Two atoms in a one-dimensional trap with a point barrier

Atoms A and B of masses 2 and 1 move on a continuous line, each in a harmonic trap with ħ = ω = 1, at whose centre sits a fixed point barrier C. Pairs repel by gδ(x − x′), with g(AB) = 5, g(AC) = 5 and g(BC) = 1. E is the third level of even parity.

Bounds are rounded outwards (lower ones down, upper ones up). Gaps come from the printed numbers.

In mass-scaled coordinates this is a plane oscillator, where a pair of reduced mass μ makes a δ line of strength γ = g√μ: 5√(2/3) = 4.0825 for AB, 5√2 = 7.0711 for AC and 1√1 = 1.0000 for BC. Each ordering fills a wedge of angle φ, with cos²φ = (2/3) × 2/2² = 1/3 (54.736°) for BAC, cos²φ = (2/3) × 1/1² = 2/3 (35.264°) for ABC and φ = 90° for ACB. Free levels are 1, 3, 3, 3, 5, 5, 5, 5, …, and hard cores on all three pairs give 3 + 180°/90.000° in ACB, so 3 ≤ E ≤ 5.

In the free states with (2, 0), (1, 1) and (0, 2) quanta along and across AB, √π V = 4.0825 × [[1, 0, 0], [0, 0, 0], [0, 0, 1/2]] + 7.0711 × [[1/3, 0, 1/3], [0, 2/3, 1/3], [1/3, 1/3, 1/2]] + 1.0000 × [[1/2, −1/3, 1/3], [−1/3, 2/3, 0], [1/3, 0, 1/3]] ≈ [[6.940, −0.333, 2.690], [−0.333, 5.381, 2.357], [2.690, 2.357, 5.910]], with eigenvalues 2.263, 6.364 and 9.603, so first order estimates 3 + 6.364/√π = 6.591, beyond even the hard-core value.

Weinstein weakens each line by letting it act on only n Hermite modes. With G their free resolvent, each negative eigenvalue of 1/γ + G(ε) is a level lifted above ε. Take ε = 3.41 and the mode exp(−x²/2), which leaves 2.91 for the motion across. On one line G = Γ(−1.205)/2Γ(−0.705) = −0.54827. Between lines √π G = Σⱼ C(2j, j) 4⁻ʲ cos²ʲφ/(2j + 1 − ε):
AB and AC: −1/2.41 − (1/6)/0.41 + (1/24)/1.59 + (5/432)/3.59 + (35/10368)/5.59 + …, so the whole series gives G = −0.44640
AB and BC: −1/2.41 − (1/3)/0.41 + (1/6)/1.59 + (5/54)/3.59 + (35/648)/5.59 + …, so G = −0.60875
AC and BC: −1/2.41, so G = −0.23410.
On AB, AC and BC, 1/γ + G = [[0.24495 − 0.54827, −0.44640, −0.60875], [−0.44640, 0.14142 − 0.54827, −0.23410], [−0.60875, −0.23410, 1.00000 − 0.54827]], with eigenvalues −1.04, −0.0071 and 0.791. Of four free levels under 3.41, two can stay, so E ≥ 3.41. At 3.46, [[−0.218, −0.416, −0.552], [−0.416, −0.322, −0.229], [−0.552, −0.229, 0.537]] lifts one of four, too few.

Rayleigh–Ritz with polynomials in each wedge's polar coordinates gives upper bounds. Gaps are relative to the shift from 3, about 1.15.
n | trial functions | lower | upper | gap | time
1 | hard cores | 3.41 | 5.00 | 138% | 0.11 s
2 | 19 | 4.13 | 4.29 | 14% | 0.13 s
4 | 61 | 4.14753 | 4.14811 | 0.050% | 0.15 s
8 | 127 | 4.147813 | 4.147884 | 0.0062% | 0.24 s
16 | 271 | 4.147862 | 4.147884 | 0.0019% | 0.51 s
32 | 433 | 4.1478766 | 4.1478832 | 0.00057% | 1.5 s
So 4.1478766 ≤ E ≤ 4.1478832. Eight modes give 4.104 without AB (whose trial ⟨V⟩ is 0.029), 3.814 without AC (whose trial ⟨V⟩ is 0.108) and 3.906 without BC (whose trial ⟨V⟩ is 0.303).

The same methods enclose the other low levels of this symmetry.
level | free | bounds (lower at n = 8) | all cores hard
lowest | 1 | [2.5731, 2.5743] | 1 + 180°/90.000° ≈ 3.000 in ACB
second | 3 | [3.86562, 3.86574] | 1 + 180°/54.736° ≈ 4.289 in BAC
fourth | 3 | [4.5126, 4.5160] | 1 + 360°/90.000° ≈ 5.000 in ACB
fifth | 5 | [5.234138, 5.234144] | 1 + 180°/35.264° ≈ 6.104 in ABC
sixth | 5 | [5.80157, 5.80198] | 3 + 180°/54.736° ≈ 6.289 in BAC

Scaling all couplings:
g(AB), g(AC), g(BC) | lower at n = 16 | upper
0.5, 0.5, 0.1 | 3.3023424 | 3.3023449
2.5, 2.5, 0.5 | 3.8620411 | 3.8620413
10, 10, 2 | 4.470793 | 4.470856
50, 50, 10 | 4.90237 | 4.90253